Delsarte–Yudin and Cohn–Woo three-point bounds for 60 particles on the sphere S⁴ with the Riesz repulsion 1/r⁵

N = 60 classical particles lie on the unit sphere in ℝ⁵, and r is the chord between two. The energy E sums 1/r⁵ over all 1770 pairs, and E₀ is its minimum.

Bounds are rounded outwards (lower ones down, upper ones up). The percentages that pairs and triples leave or close come from the printed bounds, and shares of the slack are rounded so that they add up.

With t = x·y = 1 − r²/2, a pair has f(t) = 1/(2 − 2t)^(5/2). The zonal polynomials of S⁴ are P₁ = t, P₂ = (5t² − 1)/4, P₃ = (7t³ − 3t)/4, P₄ = (21t⁴ − 14t² + 1)/8, P₅ = (33t⁵ − 30t³ + 5t)/8, P₆ = (429t⁶ − 495t⁴ + 135t² − 5)/64, P₇ = (715t⁷ − 1001t⁵ + 385t³ − 35t)/64, … By the addition theorem, each structure factor S_k = 1 + (1/30) Σ_pairs P_k(t) is a sum of squares. For h = Σ c_k P_k,
E = 1800 c₀ − 30 h(1) + Σ_pairs (f − h) + 30 Σ_(k≥1) c_k S_k,
so E₀ ≥ 1800 c₀ − 30 h(1) if h ≤ f and c₁, c₂, … ≥ 0.

Where should h touch f? The uniform moments are ⟨t^j⟩ = 0, 1/5, 0, 3/35, 0, 1/21, 0, … If S₁ to S_m vanished, a particle's 59 partners would have Σ t^j = 60⟨t^j⟩ − 1 = −1, 11, −1, 29/7, −1, 13/7, −1, … up to j = m. Rule m, the Gauss or Radau quadrature for these sums, puts w partners at each root t of a polynomial. As f's derivatives are nonnegative, its Hermite interpolant there is an h ≤ f. Each has c_k ≥ 0, and proves E₀ ≥ 30 Σ w f. The last column is the rule's own 1 + Σ w P_(m+1)(t), which no real configuration can make negative. All entries are calculated from the unrounded t and w.
m | polynomial | t (w) | f(t) | lower bound | S_(m+1)
1 | 59t + 1 | −0.017 (59) | 0.1695 | 300 | −14
2 | (t + 1)(29t − 5) | −1 (9.53), 5/29 (49.47) | 0.03125, 0.2837 | 430 | −14
3 | 27t² + 2t − 5 | −0.469 (28.13), 0.395 (30.87) | 0.06759, 0.6206 | 631 | −5.3
4 | (t + 1)(35t² − 6t − 5) | −1 (2.67), −0.302 (32.25), 0.473 (24.09) | 0.03125, 0.09142, 0.8779 | 725 | −4.8
5 | 28t³ + 7t² − 10t − 1 | −0.692 (11.46), −0.096 (29.4), 0.538 (18.14) | 0.04749, 0.1406, 1.217 | 802.2 | −1.1
6 | (t + 1)(63t³ + 7t² − 21t − 1) | −1 (0.67), −0.613 (13.68), −0.047 (27.61), 0.549 (17.04) | 0.03125, 0.05352, 0.1575, 1.293 | 814.2 | 1.6
At m = 7, 21t⁴ + 42t³ − 14t − 1 has a root outside (−1, 1). Rule 6 has S₈ = 5.0, S₉ = −1.0, S₁₀ = −0.39, S₁₁ = 0.89, S₁₂ = 1.9. Imposing S_k ≥ 0 up to k = 22 gives 817.1.

For an explicit h of degree 6, round the nodes to −1, −0.6, −0.6, −0.05, −0.05, 0.55, 0.55 (doubled where h is tangent). Calculated unrounded and shown to 4 decimals, f's divided differences are
order 0: 0.0313, 0.0546, 0.0546, 0.1565, 0.1565, 1.3013, 1.3013
order 1: 0.0584, 0.0853, 0.1852, 0.3726, 1.9081, 7.2297
order 2: 0.0674, 0.1817, 0.3406, 2.5593, 8.8693
order 3: 0.1204, 0.2888, 1.9293, 10.5168
order 4: 0.1773, 1.4265, 7.4674
order 5: 0.8059, 5.253
order 6: 2.8691
h = 0.0313 + 0.0584(t + 1) + 0.0674(t + 1)(t + 0.6) + 0.1204(t + 1)(t + 0.6)² + 0.1773(t + 1)(t + 0.6)²(t + 0.05) + 0.8059(t + 1)(t + 0.6)²(t + 0.05)² + 2.8691(t + 1)(t + 0.6)²(t + 0.05)²(t − 0.55)
= 0.1759 + 0.4034t + 0.3402t² + 0.6393t³ + 3.5157t⁴ + 5.8268t⁵ + 2.8691t⁶
= 0.6819 + 2.0647 P₁ + 3.1904 P₂ + 3.3922 P₃ + 2.6004 P₄ + 1.4126 P₅ + 0.428 P₆.
Here f − h = (t + 1)(t + 0.6)²(t + 0.05)²(t − 0.55)² f⁽⁷⁾(ξ)/5040 ≥ 0, h(1) = 13.7702 and E₀ ≥ 814.

Could real particles follow rule 6? Call its shells A, B, C, D. The polynomials ℓ_a = Σ ℓ_ak P_k that are 1 on shell a and 0 on the others are −0.0111 − 0.1667 P₁ − 0.1556 P₂ − P₃, 0.2899 − 0.3892 P₁ + 1.567 P₂ + 2.2461 P₃, 0.3847 − 0.4861 P₁ − 2.6496 P₂ − 1.7789 P₃, 0.3365 + 1.0419 P₁ + 1.2382 P₂ + 0.5328 P₃. Sums of their products would be uniform averages, so a pair in shell c, at t, would carry 60 Σ ℓ_ak ℓ_bk P_k(t)/n_k − ℓ_a(1)δ_bc − ℓ_b(1)δ_ac triangles with the other sides a and b, where n_k = 1, 5, 14, 30 counts harmonics. The table uses the unrounded t and ℓ, and takes each triangle on one of its sides.
ab on c | Gram determinant | count
AA on A | −4 | 0.444
AB on A | −2.601 | −1.238
AC on A | −1.097 | 1.51
AD on A | −0.204 | −1.05
BB on A | −1.502 | 3.659
BC on A | −0.436 | −5.381
BD on A | −0.004 | 16.642
CC on A | −0.009 | 29.802
CD on A | −0.252 | 1.679
DD on A | −1.205 | −0.23
BB on B | −0.587 | −0.615
BC on B | 0.211 | 5.472
BD on B | 0.36 | 7.647
CC on B | 0.617 | 14.102
CD on B | 0.353 | 8.298
DD on B | −0.347 | 0.285
CC on C | 0.993 | 10.589
CD on C | 0.697 | 8.313
DD on C | 0.367 | 4.575
DD on D | 0.427 | 8.409
The count is negative for AB on A, AD on A, BC on A, DD on A and BB on B. The count is positive, although a negative determinant forbids the triangle, for AA on A, AC on A, BB on A, BD on A, CC on A, CD on A and DD on B.

For three distinct particles x, y, z let u = x·y, v = x·z, p = y·z − uv and q = (1 − u²)(1 − v²). The zonal polynomials of the azimuths about x become Q₀ = 1, Q₁ = p, Q₂ = (4p² − q)/3, Q₃ = 2p³ − pq, Q₄ = (16p⁴ − 12p²q + q²)/5, Q₅ = (16p⁵ − 16p³q + 3pq²)/3, … Averaged over triples, M_k[i, j] = 58⟨u^i v^j Q_k⟩ + ⟨u^(i+j) (1 − u²)^k⟩ is positive semidefinite, by the same addition theorem, and the Gram determinant requires q ≥ p². A semidefinite program adds this up to total degree D, and interval arithmetic verifies its bound.
D | moments | nearest shells t (w) with w > 0.06, uncertified | lower bound | seconds
12 | 101 | …, −0.89 (0.2), −0.67 (9.6), −0.36 (8.3), −0.01 (23.8), 0.55 (16.6) | no gain | 0.7
14 | 146 | …, −0.34 (7.7), −0.02 (22), 0.12 (1.9), 0.55 (14.9), 0.58 (1.6) | 818.4 | 2.6
16 | 203 | …, −0.23 (8.1), 0.01 (20), 0.29 (0.7), 0.56 (16), 0.65 (0.1) | 820.5 | 20

The best of 1000 numerical descents has, numerically, 10 kinds of site, with t from −0.993 to 0.647. Its verified energy gives 820.5 ≤ E₀ ≤ 834.5. Pairs alone leave 2.1% of the upper bound. Triples close 0% of that at D = 12, 7.5% at D = 14 and 19.5% at D = 16, leaving 1.7%.

At D = 16 the gain over pairs (uncertified) falls to 91% without M₀, 34% without M₁, 59% without M₂, 48% without M₃, 86% without M₄ and 87% without M₅. It stays above 95% without q ≥ p². These tests don't cover the other constraints. S₁ to S₁₀ are 0, 0.00058, 0, 0.0016, 0, 0.037, 2.3, 3.1, 0.47, 0 in the relaxed optimum (where 0 means under 10⁻⁴) and 2.4×10⁻⁵, 0.00066, 0.0045, 0.013, 0.043, 0.10, 2.4, 2.6, 0.40, 0.23 in the trial. On the trial, the certificate's slack comes from penalized triangles (51%), M₄ (13%), M₂ (9%), M₅ (8%), M₃ (8%) and smaller terms (11%). No pair's slack can exceed the gap, so interval bounds on it show that a ground state has every r ≥ 0.47.